Gap of a valence-bond solid of spins 5/2 and 4

An infinite chain repeats the sites A, B, C, of spins 5/2, 5/2, 4. H = Σhᵢ has P(5) on AB, 2P(7/2) + 3P(9/2) + P(11/2) + P(13/2) on BC and 3P(7/2) + P(9/2) + 2P(11/2) + P(13/2) on CA, where P(J) projects two neighbours on total spin J. Bound the bulk gap Δ.

All bounds are rounded outwards (lower ones down, upper ones up). The percentage width comes from the printed bounds, as does the percentage after “at least”, which is rounded down.

The ground state Ω has n = 1, 4, 4 spin-½ singlets on AB, BC, CA, which caps J at 4, 5/2, 5/2, and is unique by the AKLT argument. With x = Sᵢ·Sᵢ₊₁:
AB: J = 0, 1, 2, 3, 4, 5 has x = −35/4, −31/4, −23/4, −11/4, 5/4, 25/4
BC: J = 3/2, 5/2, 7/2, 9/2, 11/2, 13/2 has x = −25/2, −10, −13/2, −2, 7/2, 10, so h = −(2x + 25)(x + 10)(16x³ − 550x² + 5377x − 16618)/1663200
CA: J = 3/2, 5/2, 7/2, 9/2, 11/2, 13/2 has x = −25/2, −10, −13/2, −2, 7/2, 10, so h = −(2x + 25)(x + 10)(1908x³ − 21400x² + 19651x + 11466)/21621600

Upper bounds. The single mode ΣuᵢSᵢᶻΩ is orthogonal to Ω. Sᵢᶻ raises a bond's total spin J by at most 1, so the bond costs K|uᵢ − uᵢ₊₁|², with K the product of the top J's probability, the mean squared matrix element and the first penalty. Correlations are ⟨SᵢᶻSⱼᶻ⟩ = (Sᵢ+1)(Sⱼ+1)/3 times −n/(n+2) for each bond between.
bond | J: probability | squared element | K | −n/(n+2)
AB | 0: 1/15, 1: 14/75, 2: 4/15, 3: 7/25, 4: 1/5 | 4 → 5: 55/108 | 11/108 | −1/3
BC | 3/2: 2/3, 5/2: 1/3 | 5/2 → 7/2: 110/63 | 220/189 | −2/3
CA | 3/2: 2/3, 5/2: 1/3 | 5/2 → 7/2: 110/63 | 110/63 | −2/3
For uᵢ = (−1)ⁱ a cell has energy 253/21 and squared norm 1151/23, so Δ ≤ 0.241. Multiplying uᵢ by 5, 6, −3 on A, B, C changes these to 22517/756 and 15879/92, so Δ ≤ 0.173. Optimizing a plane wave that alters Ω's matrix-product tensors on 1, 2 sites (33, 181 parameters, 0.1 s) gives Δ ≤ 0.172, 0.128 at a phase per cell of π. On 1 site, waves with Sᶻ = 0, 1, 2 give 0.172, 0.172, 0.560.

On three sites the penalized spins of the two bonds overlap by 6j symbols. The lowest sectors of h₁ + h₂ with several states in which both bonds can be penalized:
sites | total spin | bond spins | overlaps | least nonzero level
ABC | 2 | 5 × 7/2,9/2 | [[√35/21,√7/42]] | 252E³ − 1512E² + 2729E − 1386 = 0, E = 0.8557
ABC | 3 | 5 × 7/2,9/2,11/2 | [[2√26/21,5√286/462,1/√924]] | 19404E⁴ − 135828E³ + 318745E² − 287305E + 84942 = 0, E = 0.6146
ABC | 4 | 5 × 7/2,9/2,11/2,13/2 | [[10√2002/693,5√10010/1386,5√3003/2574,√286/1287]] | (E − 1)(24948E⁴ − 174636E³ + 393279E² − 310231E + 66066) = 0, E = 0.3352
ABC | 5 | 5 × 7/2,9/2,11/2,13/2 | [[5√1001/231,5√55/66,5√429/429,1/√429]] | (E − 1)(2772E⁴ − 19404E³ + 41731E² − 28009E + 2574) = 0, E = 0.1086
BCA | 2 | 7/2,9/2 × 7/2,9/2 | [[2/3,4√5/21], [4√5/21,5/42]] | 0.2077
BCA | 3 | 7/2,9/2,11/2 × 7/2,9/2,11/2 | [[1/21,46√11/231,√6006/231], [46√11/231,191/462,√546/231], [√6006/231,√546/231,1/66]] | 0.7853
BCA | 4 | 7/2,9/2,11/2,13/2 × 7/2,9/2,11/2,13/2 | [[−283/495,334√5/3465,131√6/495,8√7/99], [334√5/3465,907/1386,31√30/495,√35/99], [131√6/495,31√30/495,391/4290,2√42/1287], [8√7/99,√35/99,2√42/1287,1/1287]] | 0.9786
BCA | 5 | 7/2,9/2,11/2,13/2 × 7/2,9/2,11/2,13/2 | [[382/1155,−32√455/1155,17√21/165,4√21/33], [−32√455/1155,23/66,98√195/2145,7√195/429], [17√21/165,98√195/2145,622/2145,8/143], [4√21/33,7√195/429,8/143,1/143]] | 1.074
CAB | 2 | 7/2,9/2 × 5 | [[√35/21], [√7/42]] | 252E³ − 1260E² + 1703E − 693 = 0, E = 0.8603
CAB | 3 | 7/2,9/2,11/2 × 5 | [[2√26/21], [5√286/462], [1/√924]] | 9702E⁴ − 67914E³ + 157724E² − 142633E + 42471 = 0, E = 0.6148
CAB | 4 | 7/2,9/2,11/2,13/2 × 5 | [[10√2002/693], [5√10010/1386], [5√3003/2574], [√286/1287]] | (E − 1)(54054E⁴ − 378378E³ + 843042E² − 675963E + 143143) = 0, E = 0.3255
CAB | 5 | 7/2,9/2,11/2,13/2 × 5 | [[5√1001/231], [5√55/66], [5√429/429], [1/√429]] | (E − 1)(36036E⁴ − 252252E³ + 546253E² − 386417E + 33462) = 0, E = 0.1001
Over all sectors, listed or not, the nonzero levels are at least 0.1085 on ABC; 0.2076 on BCA; 0.1001 on CAB. As H² ≥ Σ(hᵢ + hᵢ₊₁)² − Σhᵢ², and h² is at most its largest weight times h, H² ≥ γH holds with γ, set by CA, equal to 0.2076 + 0.1001 − 3, which is not positive.

Lower bounds. Let εₘ be the least nonzero level of m consecutive terms with open ends. Terms more than 1 apart commute, so their products are ≥ 0, and ‖h‖ ≤ 3. Squaring the block and adding its translates, as Knabe did, then gives Δ ≥ (mεₘ − 3)/(m − 1), which no length below makes positive. More flexibly, a semidefinite program makes Σᵢⱼhᵢhⱼ/(m − |i − j|) − γΣhᵢ/m + Y⊗1 − 1⊗Y ≥ 0 on the block, where Y acts on the excited states of m − 1 terms, within each total spin. Over all translates Y cancels and only distant products are missing, so H² ≥ γH and Δ ≥ γ.
m | largest matrix | εₘ ≥ | its total spin and sites | unknowns in Y | γ | seconds
2 | 6 | 0.1001 | 5, CAB | 9 | fails (≈ −1.3) | 0.08
3 | 33 | 0.0994 | 2, CABC | 222 | fails (≈ −0.11) | 0.6
4 | 176 | 0.1179 | 5, ABCAB | 7163 | 0.0822 | 94

What mattered at m = 4. Each version of that inequality is limited by a worst block state (uncertified), whose products at distance 0, 1, … add up to about the best γ, in units of its energy. With Y = 0 it has 31, 41, 28, <1% of its energy on successive terms, whereas Y forces equal shares, on average over where the block starts.
version | % of its energy in the leading parts of h | products by distance | γ
Y = 0 | CA(7/2): 39, AB(5): 27, BC(7/2): 25, BC(9/2): 7, the rest: 2 | 2.171, −2.703, 0.189, 0.010 | none
no products beyond distance 1 | AB(5): 30, BC(7/2): 28, CA(7/2): 22, CA(9/2): 12, the rest: 8 | 1.868, −2.235 | none
full | AB(5): 42, BC(7/2): 28, CA(7/2): 19, CA(9/2): 7, the rest: 4 | 1.7417, −1.8958, 0.2240, 0.0124 | 0.0822

So 0.0822 ≤ Δ ≤ 0.128, a width of 36% of the upper bound. The bound from the best explicit u above is too high by at least 35%.